Local energies of the spin-3/2 Heisenberg bond-alternating chain with single-ion anisotropy

Each cell n ∈ ℤ has spins aₙ and bₙ of length 3/2 (ħ = 1), and

H = Σₙ [aₙ·bₙ + 0.25 bₙ·aₙ₊₁ − 0.25 [(aᶻₙ)² + (bᶻₙ)²]].

Bound the ground-state energy per cell, e, by Barta's inequality with Jastrow functions.

Bounds are rounded outwards (lower ones down, upper ones and ⟨H⟩ up). Gaps come from the printed bounds.

Turning every aₙ by π about z leaves no positive off-diagonal element. The ground state is then nonnegative, so for any ψ > 0, e is an average of the local energy Hψ/ψ per cell over configurations, and at least its minimum. For spins of length s and z component m, put ψ = φ Π √binomial(2s, s + m). A step from m to m ± 1 then contributes s ∓ m in place of a square root. A pattern lists the sites in the order a₁, b₁, a₂, … and repeats. Single and double arrows are m = ±½ and ±3/2.

For φ = 1 the local energy is 1.6875 on ⇑⇑, −1.5625 on ⇑↑, −5.3125 on ⇑↓, −9.5625 on ⇑⇓ and −3.5625 on ↑↓, and a search of all patterns finds nothing lower than −9.5625.

For φ = Πₙ u^((aᶻₙ)² + (bᶻₙ)²), lowering aᶻₙ and raising bᶻₙ multiplies φ by u^(−2aᶻₙ + 2bᶻₙ + 2); lowering bᶻₙ and raising aᶻₙ₊₁, by u^(−2bᶻₙ + 2aᶻₙ₊₁ + 2) (with the values before the move).

pattern | local energy | at u = 7/5
⇑⇑ | 1.6875 | 1.6875
⇑↑ | −1.5625 | −1.5625
⇑↓ | −1.5625 − 3.75u⁻² | −3.4758
⇑⇓ | −3.9375 − 5.625u⁻⁴ | −5.40173
↑↑ | 0.1875 − 2.5u² | −4.7125
↑↓ | −2.9375 − 0.625u⁴ | −5.3385

Each piece of the local energy depends on at most two consecutive spins, so a configuration is a path through overlapping words, and the lowest is a cycle. The table shows a few, including the lowest from a search of them all, the pattern ⇑⇓, so e ≥ −5.4018.

For φ = Πₙ u^((aᶻₙ)² + (bᶻₙ)²) v^(2 aᶻₙbᶻₙ) w^(2 (aᶻₙaᶻₙ₊₁ + bᶻₙbᶻₙ₊₁)), lowering aᶻₙ and raising bᶻₙ multiplies φ by u^(−2aᶻₙ + 2bᶻₙ + 2) v^(2aᶻₙ − 2bᶻₙ − 2) w^(−2aᶻₙ₋₁ + 2bᶻₙ₋₁ − 2aᶻₙ₊₁ + 2bᶻₙ₊₁); lowering bᶻₙ and raising aᶻₙ₊₁, by u^(−2bᶻₙ + 2aᶻₙ₊₁ + 2) v^(−2aᶻₙ + 2bᶻₙ₊₁) w^(−2bᶻₙ₋₁ + 2aᶻₙ − 2bᶻₙ₊₁ + 2aᶻₙ₊₂).

pattern | local energy | at u = 25/23, v = 15/19, w = 25/24
⇑⇑ | 1.6875 | 1.6875
⇑↑ | 0.3125 − 1.5w⁻⁴ − 0.375v²w⁻⁴ | −1.1600
⇑↓ | −1.5625 − 3u⁻²v²w⁻⁸ − 0.75u⁻²v⁴w⁻⁸ | −2.8821
⇑⇓ | −3.9375 − 4.5u⁻⁴v⁴w⁻¹² − 1.125u⁻⁴v⁶w⁻¹² | −4.8244
⇑⇑⇓⇓ | 0.5625 − 1.125u⁻⁴v⁻⁶w¹² | −4.8703
⇑⇓↑↓ | −2.0625 − 2.25u⁻⁴v⁴w⁻⁴ − 0.75u⁻²v⁴w⁻⁸ − w⁻¹² − 0.25u⁴v⁻⁴w¹² | −4.8511
⇑⇓⇓⇑ | −2.8125 − 4.5u⁻⁴v⁴w¹² | −4.8564

With words of six spins, the search finds no cycle below the pattern ⇑⇑⇓⇓, so e ≥ −4.8703.

A matrix-product state of bond dimension 32 gives e ≤ −4.657. Each row below optimizes one factor for every product of z components of its type and of even degree. Distances count places in the order above. The factors printed above were simplified, so a row of the same type can do better. A gap is the distance to −4.657 as a fraction of that bound's depth below the infinite-temperature energy of −0.625.

products | factors | e ≥ | gap | some lowest patterns | ⟨H⟩ in ψ | time
one site | 2 | −5.379 | 18% | ↓↑, ⇓⇑ | −2.780 | 0.01 s
pairs, distance ≤ 1 | 4 | −4.841 | 4.6% | ⇓⇑, ⇑⇑⇓⇓, ⇑⇓↑↓ | −4.235 | 0.04 s
pairs, distance ≤ 2 | 6 | −4.841 | 4.6% | ⇑⇓, ⇓⇑, ⇑⇑⇓⇓ | −4.101 | 0.09 s
degree ≤ 4, distance ≤ 1 | 10 | −4.763 | 2.6% | ⇑⇓, ↑↓, ⇓⇑ | −4.303 | 0.2 s
degree ≤ 4, distance ≤ 2 | 24 | −4.752 | 2.4% | ⇑⇓, ↑↓, ⇓⇑ | −4.086 | 3 s

So local energies and that state give −4.752 ≤ e ≤ −4.657. The lower bound comes from the optimized factors of the row “degree ≤ 4, distance ≤ 2”, by a separate certificate that is not printed. For comparison, locally translation-invariant density matrices on five spins give e ≥ −4.685 (2 s), a gap of 0.028, which is 3.4 times narrower than the 0.095 of local energies. Altogether, with those density matrices, −4.685 ≤ e ≤ −4.657.